Three electrons on a ring with a barrier

Three electrons (ħ = m = 1) move in the continuum on a ring of circumference 10, with −5 ≤ x ≤ 5, in the potential v(x) = χ[−0.25, 0.25], where χ is 1 on its interval and 0 elsewhere. They have the softened Coulomb repulsion w(r) = 2/√(r² + 0.25) along the chord r = (10/π)|sin(πΔx/10)|. E is the lowest doublet without flux. What does a flux Φ of half a quantum do?

Bounds, including those on w and one-electron levels, are rounded outwards (lower ones down, upper ones up). Gaps come from the printed numbers.

The lowest one-electron levels are:
Φ | orbital | free wavenumber | energy to first order in v | certified at least
0 | 1 | 0 | 0 + 0.050 | 0.027
0 | 2, 3 | ±(1/5)π | 0.197 + 0.050 ± 0.049 | 0.198, 0.283
0 | 4, 5 | ±(2/5)π | 0.790 + 0.050 ± 0.047 | 0.792, 0.886
½ | 1, 2 | ±(1/10)π | 0.049 + 0.050 ± 0.050 | 0.049, 0.116
½ | 3, 4 | ±(3/10)π | 0.444 + 0.050 ± 0.048 | 0.445, 0.538
Dropping w gives E ≥ 2 × 0.027 + 0.198 = 0.252, and w ≥ w(10/π) ≥ 0.620 for each of three pairs raises that to 2.112.

A preliminary trial state gives E ≤ 3. Bazley's inequality w ≥ P[P(w + c)⁻¹P]⁻¹P − c holds for any projection P and shift c > 0. If P keeps the orbital products with energy under the cutoff 3 + 3c, all others stay at or above 3, and a finite matrix gives the bound. Projected singly, the pairs in the orbitals (1,1,2), even or odd under exchange, would trade means for harmonic means:
pair | number | ⟨w⟩ | 1/⟨1/(w + 0.7)⟩ − 0.7
(1,1) even | 1 | 1.377 | 1.093
(1,2) odd | 1.5 | 1.301 − 0.531 ≈ 0.770 | 0.740
(1,2) even | 0.5 | 1.301 + 0.531 ≈ 1.832 | 1.487
First order is about 0.252 + 1.377 + 1.5 × 0.770 + 0.5 × 1.832 ≈ 3.700. The cutoff 5.1 keeps 168 doublets and gives 2.995. The best trial state's main configurations in the first eight orbitals have these uncertified weights.
orbitals | energy | in that matrix's lowest state | in the best trial state
(1,1,2) | 2 × 0.027 + 0.198 = 0.252 | 0.5676 | 0.5665
(2,3,3) | 0.198 + 2 × 0.283 = 0.764 | 0.1635 | 0.1633
(1,2,3) | 0.027 + 0.198 + 0.283 = 0.508 | 0.0758 | 0.0758
(1,3,4) | 0.027 + 0.283 + 0.792 = 1.102 | 0.0643 | 0.0644
(1,2,5) | 0.027 + 0.198 + 0.886 = 1.111 | 0.0636 | 0.0637
(1,1,4) | 2 × 0.027 + 0.792 = 0.846 | 0.0219 | 0.0219
(2,3,5) | 0.198 + 0.283 + 0.886 = 1.367 | 0.0088 | 0.0089
all others | – | 0.0345 | 0.0355

Rayleigh–Ritz gives upper bounds, and gaps are relative to w's effect, 2.74.
c | cutoff | states | lower | upper | gap | time
0.7 | 5.1 | 168 | 2.99567 | 2.99663 | 0.035% | 40 ms
2 | 9 | 420 | 2.99614 | 2.99640 | 0.0095% | 90 ms
5 | 18 | 1224 | 2.996289 | 2.996331 | 0.0015% | 0.73 s
At the fixed cutoff 9, c = 0.1 gives 2.99592, c = 1 gives 2.99606, c = 2 gives 2.99614 and c = 2.2 gives only the omitted states' 9 − 3 × 2.2 = 2.4. Altogether 2.996289 ≤ E ≤ 2.996331.

The same method encloses the other states.
state | bound without w | main orbitals and weight | lower | upper | minus E
lowest quartet at Φ = 0 | 0.508 | (1,2,3), 95% | 2.968695 | 2.968716 | [−0.027636, −0.027573]
lowest doublet at Φ = ½ | 0.214 | (1,1,2), 56% | 2.956755 | 2.956801 | [−0.039576, −0.039488]
lowest quartet at Φ = ½ | 0.610 | (1,2,3), 95% | 3.062062 | 3.062076 | [0.065731, 0.065787]
The flux lowers the ground state by between 0.011894 and 0.011961. The ground state is a quartet at Φ = 0 and a doublet at Φ = ½.

Other repulsions give:
w | ground state at Φ = 0 | at Φ = ½ | shift
0.2/√(r² + 0.25) | doublet [0.58403, 0.58414] | doublet [0.54808, 0.54819] | [−0.03606, −0.03584]
0.5/√(r² + 0.25) | doublet [1.04061, 1.04090] | doublet [1.00460, 1.00489] | [−0.03630, −0.03572]
1/√(r² + 0.25) | doublet [1.73181, 1.73207] | doublet [1.69408, 1.69434] | [−0.03799, −0.03747]
3/√(r² + 0.25) | quartet [4.15893, 4.15900] | doublet [4.16205, 4.16219] | [0.00305, 0.00326]